The one-dimensional soft-Coulomb model of H₅²⁺

Three electrons on a continuous line repel by w(r) = 1/√(r² + 0.5625), in atomic units. Fixed nuclei of charges 1, 1, 1, 1 and 1 at x = −5, −2.5, 0, 2.5 and 5 attract each with v(x) = −1/√((x + 5)² + 0.5625) − 1/√((x + 2.5)² + 0.5625) − 1/√(x² + 0.5625) − 1/√((x − 2.5)² + 0.5625) − 1/√((x − 5)² + 0.5625). E is the lowest doublet, and E′ the lowest quartet. Nuclear repulsion is not included.

Bounds, including those on v, orbital energies and Onsager's cost, are rounded outwards (lower ones down, upper ones up). Gaps come from the printed numbers.

Cutting the line at ±11 with Neumann conditions can only lower E, and v ≥ −0.510 outside. With one, two or three electrons out there, their repulsion dropped and the rest bounded as below, the energy is at least −3.977 − 0.510 = −4.487, −2.192 − 2 × 0.510 = −3.212 or −3 × 0.510 = −1.530. So a lower bound for |x| < 11 holds on the whole line, up to −4.487.

At the nuclei, v(0) = −1/√25.5625 − 1/√6.8125 − 4/3 − 1/√6.8125 − 1/√25.5625 = −2.495, v(2.5) = −1/√56.8125 − 1/√25.5625 − 1/√6.8125 − 4/3 − 1/√6.8125 = −2.430 and v(5) = −1/√100.5625 − 1/√56.8125 − 1/√25.5625 − 1/√6.8125 − 4/3 = −2.147. Inside the cuts, orbitals 1 to 5 have energies of at least −2.192, −2.035, −1.859, −1.642, −1.493. Dropping w gives E ≥ −2 × 2.192 − 2.035 = −6.419.

Onsager: w is positive definite, so the three electrons with countercharges 0.4, 0.6, 0.6, 0.6 and 0.4 at −5, −2.5, 0, 2.5 and 5 have energy ≥ 0, self-terms included. In place of their repulsion, v becomes −0.6/√((x + 5)² + 0.5625) − 0.4/√((x + 2.5)² + 0.5625) − 0.4/√(x² + 0.5625) − 0.4/√((x − 2.5)² + 0.5625) − 0.6/√((x − 5)² + 0.5625), at a cost of ½(3 + 0.4² + 0.6² + 0.6² + 0.6² + 0.4²)w(0) + 1.2w(2.5) + 0.84w(5) + 0.48w(7.5) + 0.16w(10) ≤ 3.639. The new levels inside the cuts give E ≥ −2 × 0.966 − 0.906 − 3.639 = −6.477, worse than dropping w.

A preliminary trial state gives E ≤ −5.33. Bazley's inequality w ≥ P[P(w + c)⁻¹P]⁻¹P − c holds for any projection P and shift c > 0. If P keeps the orbital products with energy under the cutoff −5.33 + 3c, all others stay at or above −5.33, and a finite matrix gives the bound. Projected singly, the pairs in the orbitals (1,1,2), even or odd under exchange, would trade means for harmonic means:
pair | number | ⟨w⟩ | 1/⟨1/(w + 0.1)⟩ − 0.1
(1,1) even | 1 | 0.637 | 0.480
(1,2) odd | 1.5 | 0.476 − 0.176 ≈ 0.300 | 0.260
(1,2) even | 0.5 | 0.476 + 0.176 ≈ 0.652 | 0.499
First order is about −6.419 + 0.637 + 1.5 × 0.300 + 0.5 × 0.652 ≈ −5.006. The cutoff −5.03 keeps 44 doublets and gives −5.345. The best trial state's main configurations in the first eight orbitals have these uncertified weights.
orbitals | energy | in that matrix's lowest state | in the best trial state
(1,1,2) | −2 × 2.192 − 2.035 = −6.419 | 0.4787 | 0.4630
(1,2,3) | −2.192 − 2.035 − 1.859 = −6.086 | 0.2648 | 0.2663
(1,1,4) | −2 × 2.192 − 1.642 = −6.026 | 0.1140 | 0.1158
(1,3,4) | −2.192 − 1.859 − 1.642 = −5.693 | 0.0542 | 0.0561
(2,3,3) | −2.035 − 2 × 1.859 = −5.753 | 0.0314 | 0.0332
(1,2,5) | −2.192 − 2.035 − 1.493 = −5.720 | 0.0277 | 0.0290
(2,2,4) | −2 × 2.035 − 1.642 = −5.712 | 0.0102 | 0.0105
all others | – | 0.0190 | 0.0261

Rayleigh–Ritz with walls at ±11 gives upper bounds, and gaps are relative to w's effect, 1.08.
c | cutoff | Neumann states | lower | upper | gap | time
0.1 | −5.03 | 44 | −5.3442 | −5.3375 | 0.62% | 50 ms
0.3 | −4.43 | 106 | −5.3420 | −5.3392 | 0.26% | 60 ms
0.7 | −3.23 | 363 | −5.34070 | −5.33994 | 0.070% | 0.14 s
1.5 | −0.83 | 1359 | −5.34029 | −5.34013 | 0.015% | 1.3 s
At the fixed cutoff −3.23, c = 0.035 gives −5.34153, c = 0.35 gives −5.34097, c = 0.7 gives −5.34070 and c = 0.77 gives only the omitted states' −3.23 − 3 × 0.77 = −5.54. Altogether −5.34029 ≤ E ≤ −5.34013.

The same method encloses the other state.
state | bound without w (inside the cuts) | main orbitals and weight | lower | upper | minus E
lowest quartet | −6.086 | (1,2,3), 81% | −5.284531 | −5.284466 | [0.055599, 0.055824]

Moving the five nuclei gives:
spacings | nuclear repulsion | that plus E | E′ − E
1.5, 1.5, 1.5, 1.5 | 4w(1.5) + 3w(3) + 2w(4.5) + w(6) = 3.9591 | [−2.9233, −2.9213] | [0.30425, 0.30648]
2, 2, 2, 2 | 4w(2) + 3w(4) + 2w(6) + w(8) = 3.0650 | [−2.92183, −2.92097] | [0.12844, 0.12961]
2.5, 2.5, 2.5, 2.5 | 4w(2.5) + 3w(5) + 2w(7.5) + w(10) = 2.490947 | [−2.84935, −2.84918] | [0.055599, 0.055824]
3, 3, 3, 3 | 4w(3) + 3w(6) + 2w(9) + w(12) = 2.0943 | [−2.76485, −2.76450] | [0.02440, 0.02495]
4, 4, 4, 4 | 4w(4) + 3w(8) + 2w(12) + w(16) = 1.5850 | [−2.62790, −2.62775] | [0.00483, 0.00510]